Ising model on the square-hexagon-dodecagon lattice, with J₁, J₁′, J₂ and J₅

The infinite square-hexagon-dodecagon lattice has sites (1,−4), (3,−4), (4,−3), (4,−1), (−4,1), (3,1), (4,2), (−4,3), (1,3), (−3,4), (−1,4), (2,4), repeated with periods (5,5) and (−5,10), with metric R² = x² + xy + y². Each site has a spin σ = ±1, and H = Σ J σᵢσⱼ, counting each pair once, with couplings labelled by symmetry class.

class | R² | example | pairs per site
1 | 3 | (3,1) to (4,2) | 1/2
1′ | 3 | (4,−1) to (3,1) | 1/2
2 | 4 | (3,1) to (1,3) | 1/2
5 | 12 | (7,−1) to (3,1) | 1/2

Bound the ground-state energy per site, E₀, for (J₁, J₁′, J₂, J₅) = (8, −6, −3, 5), (−10, 8, 3, −4), (5, −5, 1, 2) and (10, 6, 3, −10).

With spatial averages C = ⟨σᵢσⱼ⟩, the energy per site is E = (1/2)J₁C₁ + (1/2)J₁′C₁′ + (1/2)J₂C₂ + (1/2)J₅C₅. An inequality that holds in every state of a small cluster can be averaged over all the cluster's symmetry images. That makes it a linear constraint on these moments in any configuration, periodic or not. Below, a, b, c, … are the values on a cluster's sites, in order, and brackets give the classes of their pairs. Each step adds a constraint that the last optimum violates, and minimizes E again. The steps were picked from a wider search, with the final certificate known.

For (8, −6, −3, 5), E = 4C₁ − 3C₁′ − (3/2)C₂ + (5/2)C₅. Term by term, E ≥ −11 at the moments (C₁, C₁′, C₂, C₅) = (−1, 1, 1, −1).
On the 4-site cluster a (3,1), b (4,−1), c (6,−2), d (4,2) [bc, da in class 1; ab in 1′; cd in 5], one of a = b, b ≠ c, c ≠ d, d ≠ a must fail. Their failure rates obey (1 − C₁′)/2 + 2(1 + C₁)/2 + (1 + C₅)/2 ≥ 1, or L₁ = 2 + 2C₁ − C₁′ + C₅ ≥ 0. It was −2 at the last optimum; now linear programming gives E ≥ −7 at (0, 1, 1, −1).
On the 4-site cluster a (6,1), b (4,2), c (3,1), d (4,−1) [bc in 1; ab, cd in 1′; da in 5], one of a = b, b = c, c = d, d ≠ a must fail. Their failure rates obey 2(1 − C₁′)/2 + (1 − C₁)/2 + (1 + C₅)/2 ≥ 1, or L₂ = 2 − C₁ − 2C₁′ + C₅ ≥ 0. It was −1; now E ≥ −20/3 at (−1/3, 1, 1, −1/3).
The certificate is E + 20/3 = (13/6)L₁ + (1/3)L₂ + (1/6)(1 − C₁′) + (3/2)(1 − C₂), in which no term is negative. From above, a search of periodic cells suggests σ = −1 only where x − y ≡ 2, 5, 7, 23, 25, 28 mod 30 (24-site cell). Per cell 8 of 12, 0 of 12, 0 of 12 and 8 of 12 pairs are antiparallel, which matches the optimum, so E₀ = −20/3.
Relative to the ordering energy (a uniformly random configuration’s energy minus this one’s), 20/3, the gap went 65%, 5.0%, 0, and dropping one constraint reopens it to 65% (L₁) or 5.0% (L₂). For general couplings the multipliers are (J₁ + J₅)/6 on L₁, (2J₅ − J₁)/6 on L₂, (J₁ − 3J₁′ − 5J₅)/6 on (1 − C₁′) and −J₂/2 on (1 − C₂). Varying J₂ alone, the proof holds for J₂ ≤ 0. Above 0 the structure is beaten by σ = −1 only where x − y ≡ 2, 5, 10, 13, 22, 23 mod 30 (24-site cell), with moments (−1/3, 1, −1, −1/3).

For (−10, 8, 3, −4), E = −5C₁ + 4C₁′ + (3/2)C₂ − 2C₅. With L₁ and L₂, E ≥ −25/2 at (1, −1, −1, 1).
On a (3,1), b (4,2), c (6,−2), d (4,−1) [ab, cd in 1; da in 1′; bc in 5], one of a = b, b = c, c = d, d ≠ a must fail. Their failure rates obey 2(1 − C₁)/2 + (1 − C₅)/2 + (1 + C₁′)/2 ≥ 1, or L₃ = 2 − 2C₁ + C₁′ − C₅ ≥ 0. It was −2; now E ≥ −17/2 at (1, −1, −1, −1).
On a (3,1), b (4,2), c (6,1), d (4,−1) [ab in 1; bc, da in 1′; cd in 5], one of a = b, b ≠ c, c ≠ d, d ≠ a must fail. Their failure rates obey (1 − C₁)/2 + 2(1 + C₁′)/2 + (1 + C₅)/2 ≥ 1, or L₄ = 2 − C₁ + 2C₁′ + C₅ ≥ 0. It was −2; now E ≥ −47/6 at (1/3, −1, −1, 1/3).
The certificate is E + 47/6 = (7/3)L₃ + (1/3)L₄ + (1 + C₁′) + (3/2)(1 + C₂). Take σ = −1 only at (2,−11), (1,−7), (4,−6), (4,−1), (−12,1), (8,1), (−6,2), (4,2), (1,3), (−3,4), (1,6), (1,11), with periods (5,5), (15,−15) (24-site cell). Per cell 4 of 12, 12 of 12, 12 of 12 and 4 of 12 pairs are antiparallel, which matches the optimum, so E₀ = −47/6.
Relative to the ordering energy, 47/6, the gap went 60%, 8.5%, 0, and dropping one constraint reopens it to 60% (L₃) or 8.5% (L₄). For general couplings the multipliers are (−J₁ − J₅)/6 on L₃, (2J₅ − J₁)/6 on L₄, (J₁ + J₁′ − J₅)/2 on (1 + C₁′) and J₂/2 on (1 + C₂). Varying J₂ alone, the proof holds for J₂ ≥ 0.

For (5, −5, 1, 2), E = (5/2)C₁ − (5/2)C₁′ + (1/2)C₂ + C₅. With L₁ to L₄, E ≥ −9/2 at (−1, 1, −1, 1).
On a (3,1), b (4,−1), c (6,1), d (4,2) [da in 1; ab, cd in 1′; bc in 5], one of a = b, b = c, c = d, d ≠ a must fail. Their failure rates obey 2(1 − C₁′)/2 + (1 − C₅)/2 + (1 + C₁)/2 ≥ 1, or L₅ = 2 + C₁ − 2C₁′ − C₅ ≥ 0. It was −2; now E ≥ −25/6 at (−1/3, 1, −1, −1/3).
The certificate is E + 25/6 = (7/6)L₁ + (1/6)L₅ + (1 − C₁′) + (1/2)(1 + C₂). Take σ = −1 only where x − y ≡ 2, 5, 10, 13, 22, 23 mod 30 (24-site cell). Per cell 8 of 12, 0 of 12, 12 of 12 and 8 of 12 pairs are antiparallel, which matches the optimum, so E₀ = −25/6.
Relative to the ordering energy, 25/6, the gap went 8.0%, 0, and dropping one constraint reopens it to 56% (L₁) or 8.0% (L₅). The simpler choice of σ = −1 only at (4,−3), (3,1), (8,1), (−3,4), (2,4), (1,8), with periods (5,5), (−5,10) (12-site cell) has moments (−1, 1/3, −1, 1/3), so the certificate's nonzero term is 1 − C₁′ = 2/3, and it lies 2/3 above the lower bound.

For (10, 6, 3, −10), E = 5C₁ + 3C₁′ + (3/2)C₂ − 5C₅. With L₁ to L₅, E ≥ −29/2 at (−1, −1, −1, 1).
On a (4,2), b (6,−2), c (4,−1), d (3,1) [bc, da in 1; cd in 1′; ab in 5], one of a = b, b ≠ c, c ≠ d, d ≠ a must fail. Their failure rates obey (1 − C₅)/2 + 2(1 + C₁)/2 + (1 + C₁′)/2 ≥ 1, or L₆ = 2 + 2C₁ + C₁′ − C₅ ≥ 0. It was −2; now E ≥ −19/2 at (0, −1, −1, 1).
On a (6,1), b (4,−1), c (3,1), d (4,2) [cd in 1; bc, da in 1′; ab in 5], one of a = b, b ≠ c, c ≠ d, d ≠ a must fail. Their failure rates obey (1 − C₅)/2 + 2(1 + C₁′)/2 + (1 + C₁)/2 ≥ 1, or L₇ = 2 + C₁ + 2C₁′ − C₅ ≥ 0. It was −1; now E ≥ −55/6 at (−1/3, −1/3, −1, 1).
The certificate is E + 55/6 = (7/3)L₆ + (1/3)L₇ + (3/2)(1 + C₂) + (7/3)(1 − C₅). Take σ = −1 only where x − y ≡ 1, 2 mod 6 (24-site cell). Per cell 8 of 12, 8 of 12, 12 of 12 and 0 of 12 pairs are antiparallel, which matches the optimum, so E₀ = −55/6.
Relative to the ordering energy, 55/6, the gap went 58%, 3.6%, 0, and dropping one constraint reopens it to 25% (L₆) or 3.6% (L₇). As C₁′ = −1/3 − (1/3)L₆ + (2/3)L₇ − (1/3)(1 − C₅), any configuration within ε of E₀ has −1/3 − (1/7)ε ≤ C₁′ ≤ −1/3 + 2ε.

The searches whose results were kept took under 0.01 s, with candidate clusters and inequalities already listed.